Free energy of the Ising ferromagnet on the stacked triangular lattice

The infinite stacked triangular lattice has a site at each integer (x,y,z). Bonds join sites that differ by (1,0,0), (0,1,0), (0,0,1) or (1,−1,0). Each site has a spin + or −, and δᵢⱼ is 1 for equal spins and 0 otherwise. The Boltzmann weight has a factor (4/3)^δᵢⱼ for each bond. Up to a shift of the energy's zero, that is H = −ΣJσᵢσⱼ with βJ = 0.144. Z sums these weights on a box of N sites with free boundaries. Bound p = lim (ln Z)/N, which is −βf per site.

Bounds are rounded outwards (lower ones down, upper ones up). Gaps and percentages come from the printed numbers.

Give the states +, − independent probabilities (4/5, 1/5) on every site. By Gibbs–Bogoliubov, p is at least any state's entropy plus its mean log weight, here 0.5004 + (68/25) ln(4/3), so p ≥ 1.2828.

Order the sites by z, then y, then x, and write the weight as a product of one factor W per site, which depends on that site and on a few earlier ones, its shield. Summing over the last site turns its W into a number R(shield), and so on backwards, so each site multiplies Z by between min R and max R. Moving a positive factor from some sites in one W to their translates in another leaves p unchanged, and can make R more even. Site 0 is the origin, and its shield is the first k of 1, 2, … = (−1,0,0), (1,−1,0), (0,−1,0), (0,0,−1), (2,−1,0), (0,1,−1), (−1,1,−1), (1,0,−1), (−1,2,−1), (1,1,−1), (0,2,−1), (−2,0,0), (3,−1,0), (−2,2,−1). Shield states are listed up to reversing all spins.

With nothing moved, only the sites that interact with site 0 matter.
W = (4/3)^(δ₀₁ + δ₀₂ + δ₀₃ + δ₀₄), so R(++++) = 256/81 + 1 = 337/81, R(++−−) = R(+−+−) = R(+−−+) = 2×16/9 = 32/9, and otherwise R = 100/27.
Hence 32/9 ≤ e^p ≤ 337/81, and 1.268 ≤ p ≤ 1.426.

At k = 4, move factors from 1,3 to 0,2 and 2,3 to 0,1.
W = (4/3)^(δ₀₁ + δ₀₂ + δ₀₃ + δ₀₄) · (15/14)^(δ₀₁ + δ₀₂ − δ₁₃ − δ₂₃), so R(++++) = 3.1605 + 0.8711 ≈ 4.032, R(+++−) = 2.3704 + 1.1615 ≈ 3.532, R(++−+) = 2.721 + 1.333 = 4.054, R(++−−) = 2.041 + 1.778 = 3.819, R(+−++) = R(+−−−) = 2.3704 + 1.3333 ≈ 3.704, R(+−+−) = R(+−−+) = 2×1.778 = 3.556.
Hence, rounding outwards, 3.531 ≤ e^p ≤ 4.055, and 1.261 ≤ p ≤ 1.400.

Next, arbitrary moved factors are optimized for each side separately, the lower one by a local search. The upper bound is then the Markov entropy decomposition, which replaces the entropy per site by that of a site given its shield. Gaps are relative to Δ = p − 1.2685, the gain over uniformly random states, which is 0.0540 at the midpoint of the best bounds.
k | shield states | p ≥ | p ≤ | gap/Δ | time
4 | 8 | 1.292 | 1.396 | 193% | 0.1 s
5 | 16 | 1.295 | 1.369 | 137% | 0.2 s
6 | 32 | 1.297 | 1.363 | 122% | 0.2 s
7 | 64 | 1.300 | 1.359 | 109% | 0.2 s
8 | 128 | 1.306 | 1.343 | 69% | 0.4 s
10 | 512 | 1.307 | 1.343 | 67% | 1 s
12 | 2,048 | 1.308 | 1.337 | 54% | 7 s
14 | 8,192 | 1.310 | 1.335 | 46% | 25 s

Adding (1,0,−1) at k = 8 divides the gap by 1.6, while adding (0,1,−1) at k = 6 removes 11% of it. The Bethe approximation, 1.3097, lies 0.56% of Δ below the best lower bound. At k = 10, the upper bound is 1.426 with nothing moved, no better with one-site factors, 1.344 with pairs, no better with triples and 1.343 with four-site factors, as with all factors.

The local distribution that attains the k = 14 upper bound has, uncertified, ⟨δᵢⱼ⟩ = 0.657, against 0.680 in the product state. With the weight (4/3)^(δᵢⱼ) changed to w^(δᵢⱼ), w = 10/9 gives p ≤ 0.911 and w = 8/5 gives p ≤ 1.913. As p is convex in ln w, with slope 4⟨δᵢⱼ⟩, chords to p ≥ 1.310 prove 0.54 ≤ ⟨δᵢⱼ⟩ ≤ 0.83, averaged over bonds.